Saturation field of competing exchange on a four-coordinated tetragonal net, J = (−2, 1, 1)

Spins 1/2 sit on an infinite four-coordinated tetragonal net. Its 3D cell has eight sites (A1 to A8), and A7(−1,0,0) is A7 shifted by (−1,0,0) cells. Each cell's 16 bonds form three symmetry classes:
class 1, J₁ = −2: A1–A3, A2–A4, A5–A7, A6–A8 (making dimers)
class 2, J₂ = 1: A1–A2, A1–A7(−1,0,0), A2–A8(0,0,1), A3–A4(0,1,0), A3–A5, A4–A6, A5–A6(1,1,1), A7–A8 (making chains)
class 3, J₃ = 1: A1–A8(0,1,1), A2–A7, A3–A6, A4–A5(−1,−1,0) (making dimers)
H = Σ J Sᵢ·Sⱼ − h Σ Sᶻᵢ counts each bond once, with ħ = 1. Bound h*, the least h at which the fully polarized state is a ground state.

Bounds are rounded outwards (lower ones down, upper ones up), and a tiny safety margin can shift even round values. Gaps and percentages come from the printed bounds.

Let p₁, p₂, p₃ average the singlet projector Π = 1/4 − S·S by class, and n average ν = 1/2 − Sᶻ. A cell's energy exceeds the polarized state's by 8p₁ − 8p₂ − 4p₃ + 8hn. Since 0 ≤ Πᵢⱼ ≤ νᵢ + νⱼ, and the antiferromagnetic couplings sum to 3 at A1, h* ≤ 3.

Give a magnon, or one flipped spin, the amplitudes u = 3, −2, 2, 0, 0, −2, 2, −3 on A1, A2, A3, A4, A5, A6, A7, A8, changing sign with each step along the first, second or third axis. A bond's Π is then (Δu)²/2, and by class Σ(Δu)² is 2 × 1² + 2 × 2² = 10, 4 × 2² + 4 × 5² = 116 and 2 × 4² + 6² = 68. So h* ≥ (−2 × 10 + 116 + 68)/(2 × 34) = 41/17 > 2.411.

Each of these optimized states lies below the polarized one for h under its entry, by interval arithmetic.
state | h* ≥
one magnon, with Bloch phases (180°, 180°, 180°) per cell | 2.414
16 unentangled spins, repeated by (1,1,0) (1,0,1) (0,1,1), with n = 0.07 | 2.256
one 16-site cluster, repeated by (1,1,0) (1,0,1) (0,1,1), with n = 0.10 | 2.262
one 16-site cluster joined by three 4-site and one 3-site gate, repeated by (1,1,0) (1,0,1) (0,1,1), with n = 0.12 | 2.268
A search for compact bound states of two, three or four magnons found none that beats one magnon.

Spread the coefficients of 8p₁ − 8p₂ − 4p₃ + 8hn over a cluster to make an operator W, perhaps with added terms whose weights cancel over equivalent places. If W ≥ 0, then summing its symmetry copies shows that no state lies below the polarized one, so h* ≤ h. Here are six of 50 clusters tried with tuned weights, each the best trade-off of bound and simplicity in its size range, except V, picked as a weaker contrast:
I, a pentagon with one of its ten neighbours: A1, A2, A4, A6, A3, A7
II, a class-3 bond with four of its six neighbours and two further sites: A1, A8(0,1,1), A3, A6(0,1,1), A2(0,1,0), A7(−1,0,0), A4(0,1,0), A5(−1,0,0)
III, a class-3 bond with four of its six neighbours and four further sites: A1, A8(0,1,1), A3, A6(0,1,1), A2(0,1,0), A7(−1,0,0), A4(0,1,0), A5(−1,0,0), A6, A3(0,1,1)
IV, a class-3 bond with its six neighbours and four further sites: A1, A8(0,1,1), A3, A6(0,1,1), A2(0,1,0), A7(−1,0,0), A2, A7(0,1,1), A4(0,1,0), A5(−1,0,0), A6, A3(0,1,1)
V, a decagon with two of its 20 neighbours: A1, A2, A7, A8, A2(0,0,−1), A1(0,0,−1), A7(−1,0,−1), A2(−1,0,−1), A8(−1,0,0), A7(−1,0,0), A3, A6
VI, a class-1 bond with its six neighbours and six further sites: A1, A3, A2, A4(0,1,0), A6, A8(0,1,1), A5, A7(−1,0,0), A7, A5(−1,0,0), A4, A2(0,1,0), A8, A6(0,1,1)
The table has the best h at which a search by Newton's method certified each, to 0.001, with the number of free weights in brackets.
cluster | sites | equal weights | tuned weights | added pair terms | added three-site terms | gap relative to 2.414 | seconds
I | 6 | 3.371 | 2.529 (8) | 2.476 (24) | 2.476 (60) | 2.6% | 1
II | 8 | 2.766 | 2.475 (1) | none free | none free | 2.5% | 1
III | 10 | 2.809 | 2.455 (8) | 2.445 (28) | 2.445 (92) | 1.3% | 3
IV | 12 | 3.433 | 2.455 (10) | 2.442 (38) | not run | 1.2% | 10
V | 12 | 3.199 | 3.001 (10) | 2.472 (30) | not run | 2.4% | 9
VI | 14 | 3.449 | 2.444 (13) | 2.433 (53) | not run | 0.79% | 28

At h = 2.46, number the sites of III from 1 to 10 and share out these weights evenly:
Π, class 1, total 8: 3.9 over 1–3, 2–4; 4.1 over 5–7, 6–8
Π, class 2, total −8: −4.1 over 1–6, 2–5; −3.9 over 3–7, 4–8
Π, class 3, total −4: −1 over 1–2; −1.1 over 3–9, 4–10; −1.9 over 7–8
ν, total 19.68: 5.18 over 1, 2; 3.9 over 3, 4; 3.1 over 5, 6; 6.5 over 7, 8; 1 over 9, 10
With 1 to 6 flipped spins, W's lowest levels are 0.0016, 0.0096, 0.17, 0.52, 1.0, 2.4, and no other sector of flipped spins goes below the least of them. Interval Cholesky factorization proves W ≥ 0.0016 outside the polarized state, where it vanishes, so h* ≤ 2.46. The table's 2.455 comes from a separate certificate at that h, with the weights tuned to seven decimals.

The best upper bound is the table's entry for VI with added pair terms, whose certificate isn't printed. So 2.414 ≤ h* ≤ 2.433. Cluster VI closes 97% of the distance from 3 to 2.414. No state tried beats the single magnon's 2.414, but the bounds leave room for one.